Cutting a C₁₄H₁₄ hydrocarbon with one hexagon into fragments: lower bounds in the Hubbard model

The molecule is C₁₄H₁₄, with the SMILES C=CC=C1C(C=C)=CC(C=C)=CC1=C. Its 14 carbons, numbered in that order, have one π orbital each, and the 14 bonds are 1–2–…–7, 8–9–10–11, 12–13–14, 4–13, 5–8 and 9–12. The Hamiltonian is H = −t Σ hᵢⱼ + U Σ nᵢ↑nᵢ↓, where hᵢⱼ = Σσ (c†ᵢσ cⱼσ + h.c.) hops along a bond. Here t = 1 and U = 3, so energies are in units of t.

We bound E₀, the lowest energy of this finite lattice model with 14 π electrons, using interacting pieces of at most six atoms.

Bounds are rounded outwards (lower ones down, upper ones up, after a tiny safety margin that can shift even round values), unless marked “about”. Gaps and percentages come from the printed numbers.

From above, the best determinant found, which breaks spin symmetry with |n↑ − n↓| up to 0.81, gives −8.161 and a matrix-product state of bond dimension 200 gives E₀ ≤ −9.565, with a hopping energy of −15.0. For a lower bound, put xᵢ = nᵢ − 1 and qᵢ = xᵢ²/2. Since Σxᵢ = 0, the on-site terms equal 3Σqᵢ. If H is cut into pieces, E₀ is at least the sum of their lowest eigenvalues, each taken over all electron numbers N and spins S (Anderson's bound).

Start with the bonds. Each term is shared equally among those of the 14 pieces that contain it. Like pieces share a row.

piece | how many | N, S | energy ≥
−h₁₂ + 3q₁ + (3/2)q₂ | 3 | 2, 0 | −1.1697
−h₂₃ + (3/2)(q₂ + q₃) | 1 | 2, 0 | −1.3861
−h₃₄ + (3/2)q₃ + q₄ | 7 | 2, 0 | −1.4704
−h₄₅ + q₄ + q₅ | 2 | 2, 0 | −1.5616
−h₁₃,₁₄ + q₁₃ + 3q₁₄ | 1 | 2, 0 | −1.2361

So E₀ ≥ −3×1.1697 − 1.3861 − 7×1.4704 − 2×1.5616 − 1.2361 = −19.5473. The pieces' ground states disagree: ⟨q₁₃⟩ is 0.138 in {13, 14} but 0.189 in {4, 13} (the trial state has 0.156). Moving a little of a term to the piece where it contributes the higher energy raises the sum.

The next table tunes the shares, then adds a free-electron piece that spans the whole graph (its minimum is −Σ|one-electron levels|), and then lets overlapping pieces trade terms Sᵢ·Sⱼ, xᵢxⱼ and longer hops that cancel in the sum. A piece that lies inside a larger one is dropped. A linking piece is a bond that those rings miss, with its neighbours if that makes at most six.

pieces | how many | atoms in each | equal | tuned | free piece | trades | gap/hopping energy | seconds
bonds | 14 | 2 | −19.55 | −19.41 | −14.32 | −14.32 | 32% | 1.7
stars (an atom and its neighbours) | 10 | 3–4 | −12.08 | −10.73 | −10.73 | −10.66 | 7.3% | 2.3
connected triples | 18 | 3 | −13.39 | −12.18 | −11.76 | −11.69 | 14% | 4.5
hexagons with linking pieces | 6 | 4–6 | −11.47 | −10.42 | −10.42 | −10.25 | 4.6% | 9.6
connected sets of four | 27 | 4 | −13.55 | −10.63 | −10.63 | −10.42 | 5.7% | 28
bonds with all their neighbours | 10 | 4–6 | −12.17 | −10.38 | −10.38 | −10.13 | 3.8% | 26

For the bonds with all their neighbours, the three steps remove 69%, 0% and 10% of the equal shares' gap. Without the free piece, the tuned bonds do worse than simply dropping U, which gives about −17.41.

Here is a whole certificate on the bonds with all their neighbours, with the shares from the column “tuned” rounded. Two pieces are left with no terms. A piece's slack is its mean in the trial state less its bound.

piece | copies | N, S | energy ≥ | slack
−(h₁₂ + h₂₃) − 0.3h₃₄ + 3(q₁ + q₂) + 2.4q₃ − 0.4q₄ | 1 | 3, 1/2 or 5, 1/2 | −1.801 | 0.098
0.05q₄ | 1 | 1, 1/2 | −0.001 | 0.009
−0.4h₃₄ − 0.5h₄₅ − 0.25(h₄,₁₃ + h₅₈) − 0.15h₅₆ + 0.4q₃ + 1.9q₄ + 1.2q₅ + 0.2q₈ − 0.05q₁₃ | 1 | 6, 0 | −1.095 | 0.152
−0.3h₃₄ − 0.2h₄₅ − 0.4h₄,₁₃ − 0.25h₁₂,₁₃ − 0.35h₁₃,₁₄ + 0.2q₃ + 1.5q₄ − 0.05q₅ + 0.1q₁₂ + 1.15q₁₃ + 1.05q₁₄ | 1 | 5, 1/2 or 7, 1/2 | −1.046 | 0.103
−0.3h₄₅ − 0.85h₅₆ − 0.4h₅₈ − h₆₇ − 0.05q₄ + 1.8q₅ + 3(q₆ + q₇) + 0.45q₈ | 1 | 5, 1/2 | −1.922 | 0.100
−0.35h₄,₁₃ − 0.25h₉,₁₂ − 0.75h₁₂,₁₃ − 0.65h₁₃,₁₄ − 0.05q₉ + 2.05q₁₂ + 1.9q₁₃ + 1.95q₁₄ | 1 | 5, 1/2 | −1.429 | 0.128
−0.35h₅₈ − 0.85h₈₉ − 0.3h₉,₁₀ − 0.55h₉,₁₂ + 0.05q₅ + 2.4q₈ + 2.15q₉ − 0.05q₁₀ + 0.65q₁₂ | 1 | 4, 0 or 6, 0 | −1.548 | 0.205
−0.15h₈₉ − 0.7h₉,₁₀ − 0.2h₉,₁₂ − h₁₀,₁₁ − 0.05q₈ + 0.9q₉ + 3.05q₁₀ + 3q₁₁ + 0.2q₁₂ | 1 | 4, 0 or 6, 0 | −1.570 | 0.052

So E₀ ≥ −1.801 − 0.001 − 1.095 − 1.046 − 1.922 − 1.429 − 1.548 − 1.570 = −10.412. The slacks add up to 0.847, which is this certificate's gap, and 24% of that lies in the piece on {5, 8, 9, 10, 12}. The best entry in the table of all the cuts gives −10.13 ≤ E₀ ≤ −9.565.